He⁺ beside a point charge of −1 at a separation of 1: finding a lower bound with a short, complete proof

An electron moves around two fixed point charges on the z axis: A, of charge 2, at z = −0.5, and B, of charge −1, at z = 0.5. Its distances are a from A and b from B. E is the ground-state energy. In atomic units, without the constant Coulomb energy between A and B,
  H = −∇²/2 + V, with V = 1/b − 2/a.
A large variational calculation gives a computed E, which guides the searches but is not used in the proofs. The task is to prove a lower bound without a basis set, and to find an upper bound.

The configurations are |a − b| ≤ 1 ≤ a + b. Let c = (a² + b² − 1)/(2ab), the cosine of the angle between the directions to A and B. The lowest state is unique and has no nodes, so it is a function of a and b. With Δ = ∇²,
  |∇a|² = 1, |∇b|² = 1, ∇a·∇b = c, Δa = 2/a, Δb = 2/b.

The local energy of φ = exp(−S) is
  W = Hφ/φ = V + ΔS/2 − |∇S|²/2.
For any state ψ of this form, integration by parts gives ⟨ψ|H − W|ψ⟩ = ∫|∇ψ − ψ∇φ/φ|²/2 ≥ 0, so E ≥ inf W (Barta's inequality). Here S must be finite inside the region. It may have cusps, but no kink across a surface, which would add a delta function to W. To be checked by hand, the proof must be short, so allow at most 20 terms in the numerator of W minus a constant, as one fraction in a and b. Limits are for ε → 0⁺. Proved bounds are rounded outwards, the window comes from the printed bounds, and its percentage is rounded up.

A beam search adds simple terms to S one at a time, within that limit, with constants sized from the variational calculation. At each step it keeps up to three forms of S, judged by their gap to the computed E and the length of the numerator, and in all it tries about 40. The steps below retrace the winning form, and show in hindsight that all but the last fall short of the final bound. Each new term is compared with others that are picked afterwards, from those that do clearly worse, or from the best few of those that are too long for the search.

Start with S = αa + βb, for which
  W = (α − 2)/a + (β + 1)/b − α²/2 − β²/2 − αβc.
A search over simple configurations finds a few that bound inf W from above.
  At a = ε, b = 1 + ε (at A), εW tends to C₁ = α − 2, which must not be negative.
  At a = 1/ε, b = 1/ε + 1 (far away, on the axis, on the side of A), W tends to W₁ = −α²/2 − αβ − β²/2.
  At a = 0.25, b = 0.75 (between A and B, on the side of A), W is W₂ = −α²/2 + αβ − β²/2 + 4α + 4β/3 − 20/3.
So inf W ≤ 2W₁/3 + W₂/3 + 2C₁/3 = −α²/2 − αβ/3 − β²/2 + 2α + 4β/9 − 32/9 = −55/36 − (3α + β − 6)²/18 − (4β + 1)²/36. Whatever the coefficients, that is at most −1.52.

Some candidates for a term γf, with all the coefficients optimized (computed):
  f | terms in the numerator | best γ | inf W
  ln(1 + a + b) | 10 | 0.33 | −1.20
  b/(2 + a) | 21 | 0.93 | −1.21
  ln(1 + b²) | 18 | 0.62 | −1.28
  ln(0.5 + ab) | 20 | 0.17 | −1.38
  b²/(2 + b²) | 29 | 0.59 | −1.27
  ln(2 + a − b) | 15 | −0.15 | −1.52
  a² | 10 | no gain (meaning under about 1% of what is left to gain)
The winning form has f = ln(1 + a + b), for which Δf = 1/(ab), so that S = αa + βb + γ ln(1 + a + b).
The optimum has α ≈ 1.88, β ≈ −0.330 and γ ≈ 0.332, and gives inf W ≈ −1.196. To leave room to round the coefficients, aim for E ≥ −1.2. No short proof of that is found, so settle for E ≥ −1.23. The best bound proved along the way is E ≥ −1.2, with S = 15a/8 − b/3 + ln(1 + a + b)/3, but its proof is not short enough to check by hand.

Round the coefficients to fractions one at a time, optimizing the rest again. Repeat with larger denominators, and keep the shortest proof found. With S = 37a/20 − 3b/10 + 7 ln(1 + a + b)/20,
  ∂S/∂a = 37/20 + 7/(20(1 + a + b)) = (44 + 37a + 37b)/(20(1 + a + b))
  ∂S/∂b = 7/(20(1 + a + b)) − 3/10 = −(−1 + 6a + 6b)/(20(1 + a + b))
  ΔS = (7 − 12a + 74b)/(20ab)
Multiply W + 1.23 by D = 800ab(1 + a + b)², which is positive, one part at a time:
  D(V + 1.23) = 800a − 1600b + 1600a² − 616ab − 3200b² + 800a³ + 1968a²b − 432ab² − 1600b³ + 984a³b + 1968a²b² + 984ab³
  DΔS/2 = 140 + 40a + 1760b − 340a² + 2760ab + 3100b² − 240a³ + 1000a²b + 2720ab² + 1480b³
  D|∇S|²/2 = ab(44 + 37a + 37b)² − (44 + 37a + 37b)(−1 + 6a + 6b)(−1 + a² + b²) + ab(−1 + 6a + 6b)²
    = −44 + 227a + 227b + 266a² + 2381ab + 266b² − 227a³ + 3017a²b + 3017ab² − 227b³ − 222a⁴ + 961a³b + 2366a²b² + 961ab³ − 222b⁴
  N = D(W + 1.23) = 184 + 613a − 67b + 994a² − 237ab − 366b² + 787a³ − 49a²b − 729ab² + 107b³ + 222a⁴ + 23a³b − 398a²b² + 23ab³ + 222b⁴
W is lowest near a = 0.68, b = 1.5, so try simple squares, including some that are small there, along with factors that can't be negative in any configuration, and choose among them by linear programming:
  N = (2 + 3a − 3b)²(87 + 25a² + 200ab + 112b²)/5 + 20b(3 + 4a − 4b)² + 84(2 − b²)²/5 + (1 + a − b)²(236 + 1549a + 281b + 753a² + 189ab + b²)/5 + 116a³ + 132a⁴/5 + 82a³b/5 + a²b²/5 + 144ab³/5 + 17b⁴/5
In the final forms, every term is a product of squares and of factors that are nonnegative in the allowed ranges, so W ≥ −1.23 everywhere, and E ≥ −1.23.

For an upper bound, try ψ = P exp(−S), with S = α(a + b) and P a polynomial. With the parameters optimized (computed), a constant polynomial gives −0.433. Add up to three more terms, one at a time, for as long as each closes at least 5% of the gap to the computed E and leaves the working short.
For the first of them, 13 candidates are tried. The best, and a few of those that do clearly worse, would give:
  a³: −0.438
  b³: −1.036
  a²: −0.456
  (a − b)³: −0.732
Keep b³.
The other 12 are tried for the next term, and are listed in the same way:
  (a − b)²: −1.046
  b⁴: −1.038
  a: −1.076
Keep a.
The other 11 are tried for the next term, and are listed in the same way:
  b: −1.088
  b⁴: −1.076
  (a − b)³: −1.079
  ab: −1.078
  b²: −1.083
Keep b.

Take S = 5(a + b)/3 and P = 4 + 6b³ − 3a + 2b. By the variational principle E ≤ ⟨WP² + |∇P|²/2⟩/⟨P²⟩, where ⟨X⟩ is the mean of X with weight exp(−2S). Here
  W = V + ΔS/2 − |∇S|²/2 = −1/(3a) + 8/(3b) − 25(1 + c)/9
  P² = 16 − 24a + 16b + 9a² − 12ab + 4b² + 48b³ − 36ab³ + 24b⁴ + 36b⁶
  |∇P|²/2 = 13/2 − 6c + 36b² − 54b²c + 162b⁴
Put a = 0.5(λ + μ) and b = 0.5(λ − μ). The volume element is proportional to λ² − μ², with μ from −1 to 1 and λ from 1 to ∞. Every integrand is then a polynomial times exp(−kλ), and the integrals Aₙ of λⁿ exp(−kλ) obey Aₙ = A₀ + nAₙ₋₁/k.
With the exact means, ⟨P²⟩ ≈ 98.914 and ⟨WP² + |∇P|²/2⟩ ≈ −107.47, which proves E ≤ −1.086.

Together, −1.23 ≤ E ≤ −1.086, a window of 0.144. The continuum starts at 0, so the state is bound, and the window is at most 14% of its binding energy.